Two-photon Rabi model: second level of a sector

A doublet (σz = ±1, σ₊ = σ₋† = |↑⟩⟨↓|) couples to an untruncated oscillator a. In units of a's quantum,
H = a†a + σz + 0.3(a² + a†²)(σ₊ + σ₋).
Enclose the second-lowest eigenvalue E among the states that H connects to |0,↓⟩ (no quanta).

Bounds are rounded outwards (lower ones down, upper ones up). Gaps come from the printed numbers.

a²σ₊ annihilates |0,↓⟩, and a†²σ₊ and a†²σ₋ alternately generate |0,↓⟩, |2,↑⟩, |4,↓⟩, |6,↑⟩, |8,↓⟩, …. In this chain d(n) = ⟨n|H|n⟩ and β(n) = ⟨n−1|H|n⟩², counting sites from 0.
|4j,↓⟩: d(2j) = 4j − 1, β(2j) = 0.09(4j)(4j−1).
|4j+2,↑⟩: d(2j+1) = (4j+2) + 1 = 4j + 3, β(2j+1) = 0.09(4j+2)(4j+1).
Thus d = −1, 3, 3, 7, 7, 11, 11, 15, … and β = 0, 0.18, 1.08, 2.7, 5.04, 8.1, 11.88, 16.38, ….

For any weight q > 0, a link can lower the energy by at most qψ(n)² + (β/q)ψ(n−1)², by a completed square. So H ≥ diag R, with R(n) = d(n) − q(n) − β(n+1)/q(n+1) and q(0) = 0. For the tail, q(2j) = 0.5(4j) and q(2j+1) = 0.625(4j+2) give
R(2j) = 4j − 1 − 0.5(4j) − 0.144(4j+1) = 1.424j − 1.144,
R(2j+1) = 4j + 3 − 0.625(4j+2) − 0.18(4j+3) = 0.78j + 1.21.
Beyond site 7, R(n) ≥ R(9) = 4.33 ≥ x = 1.616, so there the pivots of H − x, eliminated inwards by p(n) = d(n) − x − β(n+1)/p(n+1), are at least q(n). From q(8) = 8, rounding down:
p(7): 13.384 − 21.6/8 → 10.684
p(6): 9.384 − 16.38/10.684 → 7.85
p(5): 9.384 − 11.88/7.85 → 7.87
p(4): 5.384 − 8.1/7.87 → 4.354
p(3): 5.384 − 5.04/4.354 → 4.226
p(2): 1.384 − 2.7/4.226 → 0.745
p(1): 1.384 − 1.08/0.745 → −0.066
p(0): −2.616 + 0.18/0.066 → 0.111
With one negative pivot, Sylvester's law of inertia allows at most one level below x, so E ≥ 1.616.

Cutting the chain after site 7 can only raise each level (Ritz). At x = 1.618, rounding up:
p(7): 13.382 → 13.382
p(6): 9.382 − 16.38/13.382 → 8.158
p(5): 9.382 − 11.88/8.158 → 7.926
p(4): 5.382 − 8.1/7.926 → 4.361
p(3): 5.382 − 5.04/4.361 → 4.227
p(2): 1.382 − 2.7/4.227 → 0.744
p(1): 1.382 − 1.08/0.744 → −0.069
p(0): −2.618 + 0.18/0.069 → −0.009
Two are negative, so E < 1.618.

Likewise, with more digits and enough sites to converge, for levels 1 to 3:
level | uncoupled | lower | upper
1 | −1 | −1.0480 | −1.0479
2 | 3 | 1.6171 | 1.6172
3 | 3 | 3.4333 | 3.4334
Levels 2 and 3 stay at least 1.81 apart.

Levels 1 to 3 have the mean spacing D ≈ 2.24. Each row is a separate certificate, whose pivots keep more digits than the worked ones.
last site kept | lower (pivots) | upper (chain cut there) | gap/D | time
1 | 0.28 (tail) | 3.05 | 1.2 | 3 ms
2 | 1.56 | 2.00 | 0.20 | 3 ms
4 | 1.610 | 1.636 | 0.012 | 3 ms
6 | 1.61684 | 1.61778 | 4.2e-4 | 4 ms
9 | 1.6171137 | 1.6171182 | 2.0e-6 | 3 ms
11 | 1.617115473 | 1.617115568 | 4.2e-8 | 3 ms
(tail): set by the least R further out.

The uncertified eigenvector's largest weights are 58.0% on |4,↓⟩, 29.7% on |2,↑⟩ and 8.8% on |6,↑⟩, with ⟨a†a⟩ ≈ 3.67 and ⟨σz⟩ ≈ −0.224.